Anticommuting sets for eight Majorana fermions with nine couplings

The γᵢ are Hermitian, with γᵢγⱼ + γⱼγᵢ = 2δᵢⱼ, and act on 16 states, of both fermion parities. A string is a Hermitian product such as iγ₁γ₂, and squares to 1. Enclose the lowest eigenvalue E₀ of
  (a) H = −4iγ₅γ₈ − 2γ₁γ₃γ₄γ₈ + 4γ₁γ₃γ₅γ₇ − 3γ₁γ₄γ₅γ₆ + 2γ₁γ₄γ₅γ₈ + γ₂γ₃γ₄γ₅ − 2γ₂γ₃γ₄γ₈ − γ₂γ₅γ₆γ₈ − 4γ₃γ₄γ₇γ₈
  (b) H = −iγ₅γ₈ + 2γ₁γ₃γ₄γ₈ + 2γ₁γ₃γ₅γ₇ − 3γ₁γ₄γ₅γ₆ + 3γ₁γ₄γ₅γ₈ + γ₂γ₃γ₄γ₅ − γ₂γ₃γ₄γ₈ + γ₂γ₅γ₆γ₈ − 3γ₃γ₄γ₇γ₈

Bounds are rounded outwards (lower ones down, upper ones up). Percentages come from the rounded numbers as printed.

(a) Giving each term its own lowest eigenvalue, E₀ ≥ −23. These terms anticommute:
  iγ₅γ₈ with γ₁γ₃γ₄γ₈, γ₁γ₃γ₅γ₇, γ₁γ₄γ₅γ₆, γ₂γ₃γ₄γ₅, γ₂γ₃γ₄γ₈, γ₃γ₄γ₇γ₈
  γ₁γ₃γ₄γ₈ with γ₁γ₄γ₅γ₈, γ₂γ₃γ₄γ₈, γ₂γ₅γ₆γ₈, γ₃γ₄γ₇γ₈
  γ₁γ₃γ₅γ₇ with γ₂γ₃γ₄γ₈, γ₂γ₅γ₆γ₈
  γ₁γ₄γ₅γ₆ with γ₁γ₄γ₅γ₈, γ₂γ₃γ₄γ₈, γ₃γ₄γ₇γ₈
  γ₂γ₃γ₄γ₅ with γ₂γ₃γ₄γ₈
  γ₂γ₃γ₄γ₈ with γ₃γ₄γ₇γ₈
  γ₂γ₅γ₆γ₈ with γ₃γ₄γ₇γ₈
A sum Σ aP of mutually anticommuting strings squares to Σ a², so it is at least −√(Σ a²). Splitting the terms into such groups,
  −3γ₁γ₄γ₅γ₆ − 2γ₂γ₃γ₄γ₈ − 4iγ₅γ₈ − 4γ₃γ₄γ₇γ₈ ≥ −√(9 + 4 + 16 + 16) = −3√5
  4γ₁γ₃γ₅γ₇ − γ₂γ₅γ₆γ₈ ≥ −√(16 + 1) = −√17
  −2γ₁γ₃γ₄γ₈ + 2γ₁γ₄γ₅γ₈ ≥ −√(4 + 4) = −2√2
  γ₂γ₃γ₄γ₅ ≥ −1
and E₀ ≥ −1 − 2√2 − 3√5 − √17 ≥ −14.6598.

Putting a = ⟨P⟩ gives Σ⟨P⟩² ≤ 1 on any such set. These inequalities can be added with weights, even where the sets overlap. The weighted sets
  1 × {iγ₅γ₈, γ₂γ₃γ₄γ₅, γ₂γ₃γ₄γ₈}
  4 × {iγ₅γ₈, γ₁γ₃γ₅γ₇, γ₂γ₃γ₄γ₈}
  2 × {γ₁γ₄γ₅γ₆, γ₁γ₄γ₅γ₈}
  2 × {γ₁γ₃γ₄γ₈, γ₂γ₅γ₆γ₈, γ₃γ₄γ₇γ₈}
  2 × {iγ₅γ₈, γ₁γ₄γ₅γ₆, γ₂γ₃γ₄γ₈, γ₃γ₄γ₇γ₈}
  1 × {iγ₅γ₈, γ₁γ₃γ₄γ₈, γ₂γ₃γ₄γ₈, γ₃γ₄γ₇γ₈}
add up to 8⟨iγ₅γ₈⟩² + 3⟨γ₁γ₃γ₄γ₈⟩² + 4⟨γ₁γ₃γ₅γ₇⟩² + 4⟨γ₁γ₄γ₅γ₆⟩² + 2⟨γ₁γ₄γ₅γ₈⟩² + ⟨γ₂γ₃γ₄γ₅⟩² + 8⟨γ₂γ₃γ₄γ₈⟩² + 2⟨γ₂γ₅γ₆γ₈⟩² + 5⟨γ₃γ₄γ₇γ₈⟩² ≤ 12. By Cauchy–Schwarz, with each squared coupling divided by its coefficient in that sum,
  ⟨H⟩² ≤ 12·(16/8 + 4/3 + 16/4 + 9/4 + 4/2 + 1 + 4/8 + 1/2 + 16/5) = 1007/5,
so E₀ ≥ −14.1916.

For an upper bound, start from the uniform mixture with γ₂γ₃γ₄γ₅ = γ₁γ₃γ₅γ₇ = −1, γ₃γ₄γ₇γ₈ = 1. With c = cos θ and s = sin θ, U = exp(iθG/2) has U†PU = cP + i·sPG if P anticommutes with G. Apply U in turn for
  G = γ₂γ₃γ₄γ₈, c₁ = 12/13, s₁ = 5/13
  G = iγ₁γ₃γ₅γ₆γ₇γ₈, c₂ = 12/13, s₂ = 5/13
  G = iγ₁γ₇, c₃ = 24/25, s₃ = −7/25
  G = iγ₅γ₈, c₄ = 40/41, s₄ = −9/41
Only products of the fixed strings have nonzero means in the starting state, so ⟨iγ₅γ₈⟩ = s₁ = 5/13, ⟨γ₁γ₃γ₄γ₈⟩ = −c₁c₂s₃c₄ = 8064/34645, ⟨γ₁γ₃γ₅γ₇⟩ = ⟨γ₂γ₃γ₄γ₅⟩ = −c₁c₄ = −480/533, ⟨γ₁γ₄γ₅γ₆⟩ = c₁s₂c₃c₄ = 2304/6929, ⟨γ₁γ₄γ₅γ₈⟩ = −c₂c₃ = −288/325, ⟨γ₂γ₃γ₄γ₈⟩ = −c₁s₄ = 108/533, ⟨γ₂γ₅γ₆γ₈⟩ = 0, ⟨γ₃γ₄γ₇γ₈⟩ = c₁c₂c₃c₄ = 27648/34645. This gives ⟨H⟩ = −4·(5/13) − 2·(8064/34645) + 4·(−480/533) − 3·(2304/6929) + 2·(−288/325) − 480/533 − 2·(108/533) − 4·(27648/34645) ≤ −12.8740.

Hence −14.1916 ≤ E₀ ≤ −12.8740, a gap of 10% of the trial energy's depth below the spectrum's mean (at 0). Numerically (uncertified) E₀ ≈ −13.7864, so the upper bound has 69% of the slack. In the numerical ground state the sets have Σ⟨P⟩² ≈ 0.96, 0.98, 0.96, 0.87, 0.99, 0.98. Equality in the bound would need, among other things, ⟨iγ₅γ₈⟩ ≈ 0.42, ⟨γ₂γ₅γ₆γ₈⟩ ≈ 0.42 and ⟨γ₁γ₄γ₅γ₆⟩ ≈ 0.63, where that state has 0.35, 0.20 and 0.58.

(b) Term by term, E₀ ≥ −17. Grouping the terms,
  −3γ₁γ₄γ₅γ₆ − γ₂γ₃γ₄γ₈ − iγ₅γ₈ − 3γ₃γ₄γ₇γ₈ ≥ −√(9 + 1 + 1 + 9) = −2√5
  2γ₁γ₃γ₅γ₇ + γ₂γ₅γ₆γ₈ ≥ −√(4 + 1) = −√5
  2γ₁γ₃γ₄γ₈ + 3γ₁γ₄γ₅γ₈ ≥ −√(4 + 9) = −√13
  γ₂γ₃γ₄γ₅ ≥ −1
and E₀ ≥ −1 − 3√5 − √13 ≥ −11.3138.

The weighted sets
  2 × {iγ₅γ₈, γ₂γ₃γ₄γ₅, γ₂γ₃γ₄γ₈}
  4 × {iγ₅γ₈, γ₁γ₃γ₅γ₇, γ₂γ₃γ₄γ₈}
  7 × {γ₁γ₄γ₅γ₆, γ₁γ₄γ₅γ₈}
  6 × {γ₁γ₃γ₄γ₈, γ₂γ₅γ₆γ₈, γ₃γ₄γ₇γ₈}
  2 × {iγ₅γ₈, γ₁γ₄γ₅γ₆, γ₂γ₃γ₄γ₈, γ₃γ₄γ₇γ₈}
add up to 8⟨iγ₅γ₈⟩² + 6⟨γ₁γ₃γ₄γ₈⟩² + 4⟨γ₁γ₃γ₅γ₇⟩² + 9⟨γ₁γ₄γ₅γ₆⟩² + 7⟨γ₁γ₄γ₅γ₈⟩² + 2⟨γ₂γ₃γ₄γ₅⟩² + 8⟨γ₂γ₃γ₄γ₈⟩² + 6⟨γ₂γ₅γ₆γ₈⟩² + 8⟨γ₃γ₄γ₇γ₈⟩² ≤ 21. By Cauchy–Schwarz,
  ⟨H⟩² ≤ 21·(1/8 + 4/6 + 4/4 + 9/9 + 9/7 + 1/2 + 1/8 + 1/6 + 9/8) = 1007/8,
so E₀ ≥ −11.2195.

For an upper bound, start from the state with γ₂γ₃γ₄γ₅ = γ₁γ₃γ₅γ₇ = γ₁γ₃γ₄γ₈ = −1, γ₁γ₄γ₅γ₆ = 1. Apply U for
  G = iγ₃γ₅, c₁ = 3/5, s₁ = −4/5
Then ⟨iγ₅γ₈⟩ = ⟨γ₂γ₃γ₄γ₈⟩ = ⟨γ₂γ₅γ₆γ₈⟩ = 0, ⟨γ₁γ₃γ₄γ₈⟩ = −c₁ = −3/5, ⟨γ₁γ₃γ₅γ₇⟩ = ⟨γ₂γ₃γ₄γ₅⟩ = −1, ⟨γ₁γ₄γ₅γ₆⟩ = c₁ = 3/5, ⟨γ₁γ₄γ₅γ₈⟩ = s₁ = −4/5, ⟨γ₃γ₄γ₇γ₈⟩ = −s₁ = 4/5. This gives ⟨H⟩ = 2·(−3/5) + 2·(−1) − 3·(3/5) + 3·(−4/5) − 1 − 3·(4/5) = −54/5 = −10.8.

Hence −11.2195 ≤ E₀ ≤ −10.8, a gap of 3.9% of the trial energy's depth below the spectrum's mean (at 0). Numerically E₀ ≈ −11.0360, so the upper bound has 56% of the slack. In the ground state the sets have Σ⟨P⟩² ≈ 0.99, 0.96, 0.99, 0.97, 0.98. Equality in the bound would need, among other things, ⟨γ₂γ₅γ₆γ₈⟩ ≈ −0.31, ⟨iγ₅γ₈⟩ ≈ 0.23 and ⟨γ₂γ₃γ₄γ₈⟩ ≈ 0.23, where that state has −0.20, 0.14 and 0.14.